Moment hierarchy for the mixed-field Ising antiferromagnet on the ruby lattice, J = (1, 1), g = 4, h = 1.5

Spins 1/2 with Pauli matrices X, Y, Z sit on the infinite ruby lattice (3.4.6.4). Its 2D cell has six sites (A1 to A6), and A4(0,1) is A4 shifted by (0,1) cells. Each cell's twelve bonds form two symmetry classes:
class 1, J₁ = 1: A1–A3, A1–A6, A2–A4, A2–A5, A3–A6, A4–A5 (making triangles)
class 2, J₂ = 1: A1–A2, A1–A4(0,1), A2–A3(−1,0), A3–A5(0,1), A4–A6(−1,0), A5–A6 (making hexagons)
H = Σ J ZᵢZⱼ − h Σ Xᵢ − g Σ Zᵢ counts each bond once, with g = 4 and h = 1.5. Bound the ground-state energy per site, e.

Bounds and proved ranges are rounded outwards (lower ends down, upper ends up). Gaps and percentages come from the printed numbers.

Let z₁, z₂ be the means of ⟨ZZ⟩ over each class, x that of ⟨X⟩ over the sites and m that of ⟨Z⟩ over the sites. Then e = z₁ + z₂ − 1.5 x − 4m. Squares give a first bound. Products are symmetrized, so that anticommuting strings cancel, and a string outside H is bounded by ±1.
Call A1 site 0 and A3, A6, A2, A4(0,1) sites 1 to 4, with T₁ = Z₀Z₁+Z₀Z₂, T₂ = Z₀Z₃+Z₀Z₄, T₃ = X₀ and T₄ = Z₀. For V = −1.03 − 0.19 T₁ − 0.22 T₂ + 0.67 T₃ + T₄,
  0 ≤ V² = 1.0609 + 0.3914 T₁ + 0.4532 T₂ − 1.3802 T₃ − 2.06 T₄ + 0.0361 T₁² + 0.0836 T₁T₂ − 0.2546 T₁T₃ − 0.38 T₁T₄ + 0.0484 T₂² − 0.2948 T₂T₃ − 0.44 T₂T₄ + 0.4489 T₃² + 1.34 T₃T₄ + T₄².
On average T₁ = 2z₁, T₂ = 2z₂, T₃ = x, T₄ = m, T₁² = 2 + 2z₁, T₁T₂ ≤ 4, T₁T₃ = 0, T₁T₄ = 2m, T₂² ≤ 4, T₂T₃ = 0, T₂T₄ = 2m, T₃² = 1, T₃T₄ = 0 and T₄² = 1, so 0.855 z₁ + 0.9064 z₂ − 1.3802 x − 3.7 m ≥ −3.11.
Multiplying by 40/37 gives e ≥ −3.36217 + R, with the remainder R = 0.07568 z₁ + 0.02011 z₂ − 0.0079 x (rounded away from zero). Since z₁ ≥ −1, z₂ ≥ −1 and x ≤ 1, R ≥ −0.10369. So e ≥ −3.4659.

Any state bounds e from above. These repeat a unit along the given cell vectors, perhaps with commuting or disjoint gates on top, so that interval arithmetic can evaluate them on the infinite lattice.
optimized unit | repeated by | e ≤
six unentangled spins | (1,0) (0,1) | −2.8958
six spins with 12 commuting gates exp(−iθSᶻSᶻ), one a bond, in local axes | (1,0) (0,1) | −2.9579
two 12-site clusters | (2,0) (0,2) | −2.9474
two 12-site clusters joined by six 4-site gates | (2,0) (0,2) | −2.9671

The matrix ⟨P†Q⟩ over any list of operators is positive semidefinite in every state. A ground state averaged over symmetries keeps its energy, so entries can be equated under translations and 12 point operations, and many vanish or coincide by spin symmetries and time reversal. Optimizing over the remaining entries, or moments, is a semidefinite program, whose dual certificate is verified in interval arithmetic. The list is centred on A1, with 1 included, and reach is the sum of an operator's sites' distances from the centre, in bonds. For example, with A1, A3, A2, A6 as sites 0 to 3, the matrix's real part includes
P \ Q | Z₀ | Z₁ | Z₂ | Z₃ | iY₀
Z₀ | 1 | z₁ | z₂ | z₁ | x
Z₁ | z₁ | 1 | ⟨Z₁Z₂⟩ | z₁ | 0
Z₂ | z₂ | ⟨Z₁Z₂⟩ | 1 | ⟨Z₂Z₃⟩ | 0
Z₃ | z₁ | z₁ | ⟨Z₂Z₃⟩ | 1 | 0
iY₀ | x | 0 | 0 | 0 | 1

rung | operators added (how many) | moments | e ≥ | relative gap to −2.9671 | uncertified z₁, z₂, x, m | seconds
1 | X, Y, Z to reach 1 (15); H's own bond strings to reach 1 (4) | 33 | −2.9965 | 0.99% | 0.21, 0.19, 0.74, 0.57 | <0.1
2 | X, Y, Z to reach 2 (39); H's own bond strings to reach 2 (5) | 101 | −2.9831 | 0.54% | 0.25, 0.23, 0.74, 0.59 | <0.1
3 | other Pauli strings on bonds to reach 2 (40) | 303 | −2.9711 | 0.13% | 0.28, 0.27, 0.75, 0.60 | <0.1
4 | products of spins two steps apart to reach 2 (117) | 1230 | −2.9698 | 0.091% | 0.28, 0.28, 0.75, 0.60 | 2
5 | X, Y, Z to reach 4 (123); H's own bond strings to reach 4 (18); three-spin products to reach 2 (162) | 6451 | −2.9689 | 0.061% | 0.29, 0.28, 0.75, 0.60 | 79
Three-spin products live on connected triples.

Starting from rung 4's −2.9698, each group of operators is either dropped or extended by one shell, and the extensions' gains were used to choose rung 5:
operators | e ≥ if dropped | next reach (how many) | moments | e ≥ if extended
X, Y, Z | −2.9703 | 3 (75) | 1948 | −2.9692
H's own bond strings | −2.9698 | 3 (15) | 1411 | −2.9698
other Pauli strings on bonds | −2.9721 | 3 (120) | 2704 | −2.9695
products of spins two steps apart | −2.9711 | 3 (171) | 1760 | −2.9697
three-spin products | absent | 2 (162) | 1300 | −2.9697
Dropping other Pauli strings on bonds costs most, 0.0023 or 85% of that rung's gap. Of the extensions that were run, that of X, Y, Z gains most, 0.0006 or 22% of that rung's gap.

Rung 5 raises the −3.4659 worked out above to −2.9689, with a separate certificate that isn't printed. So −2.9689 ≤ e ≤ −2.9671. Diagonalizing 12 sites with periods (1,0) (1,−2) gives an uncertified −2.9661, which the upper bound rules out for the infinite lattice. Minimizing and maximizing a mean under rung 4 and e ≤ −2.9671 bounds it too.
symmetry-averaged mean | rung 5, uncertified | best trial state | proved range
z₁ | 0.289 | 0.297 | 0.233 to 0.336
z₂ | 0.281 | 0.290 | 0.220 to 0.330
x | 0.749 | 0.750 | not run
m | 0.604 | 0.607 | 0.571 to 0.632
ZZ on A1–A5 (2 steps) | 0.394 | not run | 0.353 to 0.434
ZZ on A1–A4 (2 steps) | 0.377 | not run | 0.340 to 0.419
ZZ on A1–A5(1,0) (3 steps) | 0.357 | not run | 0.253 to 0.438
ZZ on A1–A5(−1,1) (3 steps) | 0.357 | not run | not run
ZZ on A1–A2(1,−1) (4 steps) | 0.368 | not run | not run

At other values of g, rung 4 and a state with commuting gates, its repeating unit and angles chosen afresh for each row, give these bounds, beside the rung's uncertified means:
g | e ≥ | e ≤ | relative gap | z₁ | z₂ | x | m | ZZ on A1–A5
1 | −1.9407 | −1.8666 | 4.0% | −0.25 | −0.50 | 0.72 | 0.12 | 0.24
2 | −2.1227 | −2.0541 | 3.3% | −0.17 | −0.31 | 0.75 | 0.25 | 0.24
3 | −2.4574 | −2.4187 | 1.6% | 0.01 | −0.03 | 0.78 | 0.42 | 0.27
5 | −3.6503 | −3.6477 | 0.071% | 0.54 | 0.53 | 0.64 | 0.75 | 0.57
6 | −4.4559 | −4.4554 | 0.011% | 0.72 | 0.72 | 0.52 | 0.85 | 0.73
8 | −6.2659 | −6.2658 | 0.0016% | 0.89 | 0.89 | 0.34 | 0.94 | 0.89